Lowest level of a quantum-well structure with 200 meV barriers

In this cross-section the outer rectangles reach to infinity. The inner columns are 5, 5 and 6 nm wide, and the inner rows, from the top, 8 and 3 nm high.

  1    2    3    4    5
 [6]  [7]  [8]  [9]  10
 11  [12]  13  [14] [15]
 16   17   18   19   20

Brackets mark the well material, with V = 0 and effective mass m = 0.1. Elsewhere V = 200 meV and m = 0.1. Bound the lowest level E of −∇·c∇ + V in the plane, where c = (38.1/m) meV·nm², and its binding energy below the continuum of the quantum wells. Where is the coarse lower bound's slack?

Bounds, including those on the binding energy, are rounded outwards (lower ones down, upper ones up). Gaps and binding energies come from the printed bounds.

In meV and nm, c = 381.0 throughout. Motion along any one column or row costs at least that line's one-dimensional lowest level ε.

line | well widths | ε ≥
column 1, 6, 11, 16 | 8 nm | 32
column 2, 7, 12, 17 | 11 nm | 19.7
column 3, 8, 13, 18 | 8 nm | 32
column 4, 9, 14, 19 | 11 nm | 19.7
column 5, 10, 15, 20 | 3 nm | 101.9
row 1, 2, 3, 4, 5 | no well | 200
row 6, 7, 8, 9, 10 | unbounded | 0
row 11, 12, 13, 14, 15 | 5 nm and unbounded | 0
row 16, 17, 18, 19, 20 | no well | 200

The outermost lines put the continuum's edge between 32.0016 and 32.0017. With ε as the potential along the other axis, and c throughout, the adiabatic bound is E ≥ 29.6 by columns and 19.7 by rows. Hard walls around an 8 nm strip give E ≤ 381.0×π²/64 ≤ 58.8, too high to show binding.

Hersch's method gives each shared border its own number p, and adds p∫ψ² over that border to the energy on one side and −p∫ψ² on the other, which changes nothing in total. Each rectangle then separates into intervals with these Robin coefficients at their ends (c∂ψ/∂n + pψ = 0), and E is at least the lowest rectangle's level. The table gives each interval's two coefficients and its ground state, with rounded constants and coordinates measured within the rectangle, and adds up the exact levels, each rounded down.

rectangle | x ends: ground state | y ends: ground state | level ≥
1 | (open, −14): exp(0.0367x) | (−252, open): exp(−0.661y) | 200 − 0.6 − 166.7 = 32.7
2 | (14, 0): cos(0.0832(5−x)) | (−256, open): exp(−0.672y) | 200 + 2.6 − 172.1 = 30.5
3 | (0, 52): cos(0.149x) | (−260, open): exp(−0.682y) | 200 + 8.4 − 177.5 = 30.9
4 | (−52, 214): sinh(0.0561(6−x) + 0.10) | (−252, open): exp(−0.661y) | 200 − 1.2 − 166.7 = 32.1
5 | (−214, open): exp(−0.562x) | (−136, open): exp(−0.357y) | 200 − 120.2 − 48.6 = 31.2
6 | (open, −18): exp(0.0472x) | (240, 252): sin(0.288(8−y) + 0.41) | −0.9 + 31.5 = 30.6
7 | (18, 20): cos(0.138x − 0.33) | (90, 256): sin(0.247(8−y) + 0.35) | 7.2 + 23.3 = 30.5
8 | (−20, 28): sin(0.0182(5−x) + 0.24) | (204, 260): sin(0.283(8−y) + 0.39) | 0.1 + 30.4 = 30.5
9 | (−28, 246): sin(0.147(6−x) + 0.22) | (82, 252): sin(0.243(8−y) + 0.35) | 8.2 + 22.4 = 30.6
10 | (−246, open): exp(−0.646x) | (−64, 136): sinh(0.158(8−y) + 0.48) | 200 − 158.9 − 9.6 = 31.5
11 | (open, −80): exp(0.210x) | (226, −240): cosh(0.631y + 1.7) | 200 − 16.8 − 151.7 = 31.5
12 | (80, 130): cos(0.295x − 0.62) | (282, −90): sinh(0.0676y + 0.092) | 33.1 − 1.8 = 31.3
13 | (−130, −90): cosh(0.396(5−x) − 0.69) | (198, −204): cosh(0.536y + 2.1) | 200 − 59.9 − 109.6 = 30.5
14 | (90, 128): cos(0.269x − 0.72) | (270, −82): sin(0.0894y + 0.13) | 27.6 + 3.0 = 30.6
15 | (−128, open): exp(−0.336x) | (238, 64): cos(0.440y − 0.96) | −43.1 + 73.8 = 30.7
16 | (open, −116): exp(0.304x) | (open, −226): exp(0.593y) | 200 − 35.4 − 134.1 = 30.5
17 | (116, 140): cos(0.322x − 0.76) | (open, −282): exp(0.740y) | 200 + 39.4 − 208.8 = 30.6
18 | (−140, −96): cosh(0.417(5−x) − 0.70) | (open, −198): exp(0.520y) | 200 − 66.2 − 102.9 = 30.9
19 | (96, 84): cos(0.251x − 0.79) | (open, −270): exp(0.709y) | 200 + 24.0 − 191.4 = 32.6
20 | (−84, open): exp(−0.220x) | (open, −238): exp(0.625y) | 200 − 18.6 − 148.7 = 32.7

Hence E ≥ 30.5, set by rectangles 2, 7, 8, 13 and 16. Subdividing tightens this. Each row below uses the optimal p on its grid for the lower bound, and Rayleigh–Ritz with piecewise biquadratic functions for the upper one. Those end in exponential tails.

parts per inner side | per open side | numbers p | lower | upper | gap/binding | time
1 | 1 | 31 | 30.73 | 31.62 | 110% | 6 ms
2 | 2 | 142 | 31.04 | 31.27 | 29% | 20 ms
4 | 4 | 604 | 31.150 | 31.204 | 6.7% | 60 ms
8 | 8 | 2488 | 31.182 | 31.196 | 1.7% | 0.2 s
16 | 17 | 10676 | 31.1917 | 31.1950 | 0.41% | 1.1 s

It binds by 0.8066 to 0.8100 meV (the table divides by the first), where the adiabatic bound allows 2.5 and the certificate 1.6.

With undivided rectangles, the best p makes all 20 levels equal, and their Lagrange multipliers act as probabilities. On the best trial state the 20 inequalities have a total slack of 31.1950 − 30.73 ≈ 0.47. The shares, uncertified, are:

rectangle | multiplier | trial probability | slack
6 | 45.1% | 48.2% | 14.2%
7 | 23.6% | 22.9% | 20.7%
8 | 16.4% | 15.3% | 7.8%
9 | 6.9% | 6.4% | 8.6%
12 | 3.0% | 2.2% | 8.0%
11 | 1.1% | 1.3% | 26.1%
1 | 1.0% | 1.1% | 0.1%
14 | 1.0% | 0.8% | 6.0%
13 | 0.6% | 0.7% | 4.4%
10 | 0.1% | 0.1% | 1.8%
16 | <0.1% | <0.1% | 0.9%
the other nine together | 1.2% | 1.0% | 1.4%